Testing seven moments of three qubits

X, Y, Z are Pauli matrices. Does any state have these means?
  (a) ⟨X₁⟩ = 0.8, ⟨Z₂⟩ = −0.6, ⟨X₁Z₂⟩ = −1, ⟨X₂Z₃⟩ = −0.1, ⟨Z₁X₂⟩ = −0.3, ⟨Z₁Z₃⟩ = 0.6, ⟨X₁X₂Z₃⟩ = −0.1
  (b) ⟨X₁⟩ = 0, ⟨Z₂⟩ = 0.1, ⟨X₁Z₂⟩ = 0.2, ⟨X₂Z₃⟩ = −0.8, ⟨Z₁X₂⟩ = 0.8, ⟨Z₁Z₃⟩ = −1, ⟨X₁X₂Z₃⟩ = 0.2
  (c) ⟨X₁⟩ = 0.4, ⟨Z₂⟩ = −0.1, ⟨X₁Z₂⟩ = 0.4, ⟨X₂Z₃⟩ = −0.5, ⟨Z₁X₂⟩ = −0.5, ⟨Z₁Z₃⟩ = 0.5, ⟨X₁X₂Z₃⟩ = −0.8
  (d) ⟨X₁⟩ = 0.1, ⟨Z₂⟩ = −0.4, ⟨X₁Z₂⟩ = 0.2, ⟨X₂Z₃⟩ = −0.8, ⟨Z₁X₂⟩ = 0, ⟨Z₁Z₃⟩ = 0.4, ⟨X₁X₂Z₃⟩ = −0.5

(a) For A = x₁ + x₂·Z₂ + x₃·X₁Z₂ + x₄·iZ₁Y₂ + x₅·iY₂Z₃ with real x, every state has ⟨A†A⟩ = xᵀMx ≥ 0. Here Mᵢⱼ is the real part of ⟨Oᵢ†Oⱼ⟩, for the operators O in A:
  M₁₁ = 1; M₁₂ = ⟨Z₂⟩; M₁₃ = ⟨X₁Z₂⟩; M₁₄ = 0; M₁₅ = 0
  M₂₂ = 1; M₂₃ = ⟨X₁⟩; M₂₄ = ⟨Z₁X₂⟩; M₂₅ = ⟨X₂Z₃⟩
  M₃₃ = 1; M₃₄ = 0; M₃₅ = ⟨X₁X₂Z₃⟩
  M₄₄ = 1; M₄₅ = ⟨Z₁Z₃⟩
  M₅₅ = 1
With the given numbers, M = [[1, −0.6, −1, 0, 0], [−0.6, 1, 0.8, −0.3, −0.1], [−1, 0.8, 1, 0, −0.1], [0, −0.3, 0, 1, 0.6], [0, −0.1, −0.1, 0.6, 1]]. No principal 2 × 2 minor is negative. Completing squares,
  10xᵀMx = (2/5)(5x₁ − 3x₂ − 5x₃)² + (1/10)(−3x₂ + 10x₄ + 6x₅)² + (1/160)(4x₂ − 5x₃ + 32x₅)² + (1/8640)(216x₂ + 85x₃)² − (1715/1728)x₃².

The squared forms are independent, so a negative coefficient makes xᵀMx negative for some x, and no state has these means. For example, A = 2 − Z₂ + 3X₁Z₂ − iZ₁Y₂ + iY₂Z₃ demands 16 − 4⟨Z₂⟩ + 12⟨X₁Z₂⟩ − 6⟨X₁⟩ + 2⟨Z₁X₂⟩ − 2⟨X₂Z₃⟩ + 6⟨X₁X₂Z₃⟩ − 2⟨Z₁Z₃⟩ ≥ 0, but 16 − 4·(−0.6) + 12·(−1) − 6·0.8 + 2·(−0.3) − 2·(−0.1) + 6·(−0.1) − 2·0.6 = −0.6.

(b) With the given numbers, M = [[1, 0.1, 0.2, 0, 0], [0.1, 1, 0, 0.8, −0.8], [0.2, 0, 1, 0, 0.2], [0, 0.8, 0, 1, −1], [0, −0.8, 0.2, −1, 1]]. Completing squares,
  10xᵀMx = (2/5)(x₁ + 5x₃ + x₅)² + (2/5)(4x₂ + 5x₄ − 5x₅)² + (1/90)(5x₁ + 18x₂)² + (1/75510)(839x₁ − 36x₅)² − (350/839)x₅².

No state has these means: A = X₁Z₂ − 3iZ₁Y₂ − 3iY₂Z₃ demands 19 − 6⟨X₁X₂Z₃⟩ + 18⟨Z₁Z₃⟩ ≥ 0, but 19 − 6·0.2 + 18·(−1) = −0.2.

(c) With the given numbers, M = [[1, −0.1, 0.4, 0, 0], [−0.1, 1, 0.4, −0.5, −0.5], [0.4, 0.4, 1, 0, −0.8], [0, −0.5, 0, 1, 0.5], [0, −0.5, −0.8, 0.5, 1]]. Completing squares,
  10xᵀMx = (5/2)(−x₂ + 2x₄ + x₅)² + (1/10)(10x₁ − x₂ + 4x₃)² + (1/30)(−5x₂ − 16x₃ + 15x₅)² + (1/5910)(197x₂ + 52x₃)² − (582/985)x₃².

No state has these means: A = 1 + Z₂ − 3X₁Z₂ + 2iZ₁Y₂ − 3iY₂Z₃ demands 24 + 2⟨Z₂⟩ − 6⟨X₁Z₂⟩ − 6⟨X₁⟩ + 4⟨Z₁X₂⟩ − 6⟨X₂Z₃⟩ + 18⟨X₁X₂Z₃⟩ − 12⟨Z₁Z₃⟩ ≥ 0, but 24 + 2·(−0.1) − 6·0.4 − 6·0.4 + 4·(−0.5) − 6·(−0.5) + 18·(−0.8) − 12·0.5 = −0.4.

(d) With the given numbers, M = [[1, −0.4, 0.2, 0, 0], [−0.4, 1, 0.1, 0, −0.8], [0.2, 0.1, 1, 0, −0.5], [0, 0, 0, 1, 0.4], [0, −0.8, −0.5, 0.4, 1]]. Completing squares,
  10xᵀMx = (2/5)(5x₄ + 2x₅)² + (2/5)(5x₁ − 2x₂ + x₃)² + (1/210)(42x₂ + 9x₃ − 40x₅)² + (1/8610)(−345x₃ + 82x₅)² − (189/41)x₃².

No state has these means: A = 1 + 3Z₂ + X₁Z₂ − iZ₁Y₂ + 3iY₂Z₃ demands 21 + 6⟨Z₂⟩ + 2⟨X₁Z₂⟩ + 6⟨X₁⟩ − 6⟨Z₁X₂⟩ + 18⟨X₂Z₃⟩ + 6⟨X₁X₂Z₃⟩ − 6⟨Z₁Z₃⟩ ≥ 0, but 21 + 6·(−0.4) + 2·0.2 + 6·0.1 + 18·(−0.8) + 6·(−0.5) − 6·0.4 = −0.2.